A two-dimensional donor with Rashba coupling, in a Zeeman field

In effective atomic units, H = ½p² + 1.5(σ_xp_y − σ_yp_x) − 0.1σ_z − 1/r, with Pauli matrices σ. Enclose E, the lowest level with J_z = L_z + σ_z/2 = 1/2, in the 2D continuum.

Bounds, including intermediate ones, are rounded outwards (lower ones down, upper ones up), and each ε up to which W ≥ 0 is proved is rounded down. Gaps and percentages come from the printed numbers.

Without the attraction, H₀ has the lowest band ½p² − √((1.5p_y)² + (1.5p_x)² + 0.1²). At its minimum the spin makes an angle with the field whose cosine is 2/45, and the energy is E₀ = −1.5²/2 − 0.1²/4.5 ≈ −1.12722.

Absorbing the coupling into a matrix gauge field costs at most (2.25 + 2.25)/2, so the diamagnetic inequality gives E ≥ −2 − 2.25 − 0.1 = −4.35. Giving 0.285p² to the attraction puts its lowest level in this sector, n = 1/2, at −2/0.57. Then the band of H₀ − 0.285p² starts at −1.5²/0.86 − 0.43·0.1²/4.5 ≥ −2.618. Together, E ≥ −6.127. From above, the trial function e^(−λr) with n, m, spin = 1/2, 0, ↑ has ⟨H⟩ = 0.5λ² − 2λ − 0.1, and λ = 2 gives E ≤ −2.1.

To prove E ≥ ε, show that H − ε has no negative eigenvalue. For a share t of the kinetic energy, write H − ε = [t(p² + λ²)/2 − 1/r] + W. The bracket is diagonal in the Sturmians, which are Coulomb functions with the common exponent λ and ⟨1/r⟩ = 1. Its entries are tλn − 1, with n = radial nodes + |m| + ½, so only the first few are negative. If W ≥ 0, then W ≥ WP(PWP)⁻¹PW for any projector P (Aronszajn), and with P on a few Sturmians that leaves a finite matrix. For one function φ, with w = ⟨s, Wφ⟩ on each Sturmian s, the determinant changes sign, so that one negative eigenvalue is lifted, if ⟨φ, Wφ⟩ + Σw²/(tλn − 1) < 0. Sturmians left out of a table have w = 0.

Take t = 0.463, λ = 3 and ε = −4.2. Then the band of H₀ − 0.2315p² starts at −1.5²/1.074 − 0.537·0.1²/4.5 ≥ −2.09617. That is at least ε + tλ²/2 = −2.1165, so W ≥ 0. For the single Sturmian φ with n, m, spin = 1/2, 0, ↑,
  Wφ = [0.8055/r − 0.3 + 1.5(σ_xp_y − σ_yp_x) − 0.1σ_z]φ.
The table has each operator's element between s and φ at λ = 1. By scaling, w is their sum with the weights −0.3/3 = −0.1, 1.5 and −0.1/3 ≈ −0.033333, plus 0.8055 for s = φ.
s (n, m, spin) | overlap | σ_xp_y − σ_yp_x | σ_z | w | tλn − 1 | w²/(tλn − 1)
1/2, 0, ↑ | 1/2 | 0 | 1/2 | 0.73883 | −0.3055 | −1.7868
3/2, 0, ↑ | −1/2 | 0 | −1/2 | 0.066667 | 1.0835 | 0.00410
3/2, 1, ↓ | 0 | √2/2 | 0 | 1.0607 | 1.0835 | 1.0384
The last column and ⟨φ, Wφ⟩ = 0.73883 add up to −0.0055 < 0. That lifts the bracket's only negative entry, so E ≥ −4.2.

A mixture φ = Σ c·s does better, at t = 0.42, λ = 3 and ε = −3.93. Then the band of H₀ − 0.21p² starts at −1.5²/1.16 − 0.58·0.1²/4.5 ≥ −1.94095. That covers ε + tλ²/2 = −2.04. With ⟨X⟩ for ⟨s, Xφ⟩ at λ = 3,
  w = ⟨s, Wφ⟩ = 1.74·n·c − 0.57⟨1⟩ + 1.5⟨σ_xp_y − σ_yp_x⟩ − 0.1⟨σ_z⟩.
s (n, m, spin) | c | ⟨1⟩ | ⟨σ_xp_y − σ_yp_x⟩ | ⟨σ_z⟩ | w | tλn − 1 | w²/(tλn − 1)
1/2, 0, ↑ | 20 | 3.50000 | −4.94975 | 3.50000 | 7.6304 | −0.37 | −157.36
3/2, 0, ↑ | −1 | −3.5000 | 0 | −3.5000 | −0.26500 | 0.89 | 0.0789
3/2, 1, ↓ | −7 | −3.50000 | 14.8492 | 3.50000 | 5.6488 | 0.89 | 35.853
5/2, 0, ↑ | −1 | −0.50000 | 4.9497 | −0.50000 | 3.4096 | 2.15 | 5.4071
5/2, 1, ↓ | 0 | 2.0207 | −1.2247 | −2.0207 | −2.7868 | 2.15 | 3.6122
7/2, 0, ↑ | 0 | 0.50000 | 0 | 0.50000 | −0.33500 | 3.41 | 0.0329
7/2, 1, ↓ | 0 | 0 | −1.73205 | 0 | −2.5981 | 3.41 | 1.9795
Here Σ cw = 109.9 and the last column sums to −110.4. Their total is negative, so E ≥ −3.93.

Now P takes all Sturmians with n ≤ N. The upper bound is Rayleigh–Ritz's in the same shells, with its own λ, and both are checked in interval arithmetic.
N | functions | λ | t | lower | upper | gap/binding | seconds, given λ
1/2 | 1 | 2.9 | 0.48 | −4.19 | −2.1 | 0.76 | 0.01
3/2 | 3 | 2.8 | 0.46 | −3.921 | −3.76 | 0.059 | 0.009
5/2 | 5 | 2.8 | 0.459 | −3.8807 | −3.860 | 0.0075 | 0.01
9/2 | 9 | 2.8 | 0.458 | −3.876028 | −3.87581 | 7.9e-5 | 0.01
13/2 | 13 | 2.8 | 0.458 | −3.8759794 | −3.8759774 | 7.3e-7 | 0.01
With E₀ = −2029/1800, the binding energy obeys 2.7487551 ≤ E₀ − E ≤ 2.7487572, and relative gaps use its lower end. The earlier lower bounds fall short of the best upper one by 17% (diamagnetic inequality), 82% (shared kinetic energy), 12% (one-function projection) and 2.0% (mixture).

Perturbation theory from −2 adds −0.1 at first order, and −2.25 (|m| = 1) at second order. Its total, −4.350, is below the best lower bound by 17% of the binding energy.

At N = 9/2 and λ = 2.8, a small t leaves more Sturmians with tλn < 1, and a large t makes W ≥ 0 fail sooner:
t | 1/(tλ) | W ≥ 0 is proved up to ε = | lower
0.05 | 7.14 | −1.383 | none found
0.1 | 3.57 | −1.644 | −3.8791
0.3 | 1.19 | −2.785 | −3.87626
0.458 | 0.780 | −3.873 | −3.876028
0.72 | 0.496 | −6.841 | −6.85

The best Ritz function's moments (uncertified), with the first trial's in brackets, are ⟨1/r⟩ ≈ 4.45 (4.00), ⟨r⟩ ≈ 0.430 (0.500), ⟨σ_xp_y − σ_yp_x⟩ ≈ −2.14 (0) and ⟨σ_z⟩ ≈ 0.466 (1.00). The weights of abs(m) = 0 and 1 are 0.7332 and 0.2668.

Other levels, bounded the same way:
sector | level | lower | upper | level − E ≥ | ≤
J_z = −1/2 | 1 | −3.7876 | −3.7872 | 0.0883 | 0.0888
J_z = 3/2 | 1 | −1.9012 | −1.9011 | 1.9747 | 1.9749
J_z = −3/2 | 1 | −1.8852 | −1.8851 | 1.9907 | 1.9909

Varying the Zeeman field:
Zeeman field | E₀ | binding at least | at most
0 | −1.125 | 2.7053 | 2.7056
0.05 | −1013/900 | 2.7272 | 2.7275
0.1 | −2029/1800 | 2.7487 | 2.7488
0.2 | −2041/1800 | 2.7897 | 2.7900
0.4 | −2089/1800 | 2.8652 | 2.8654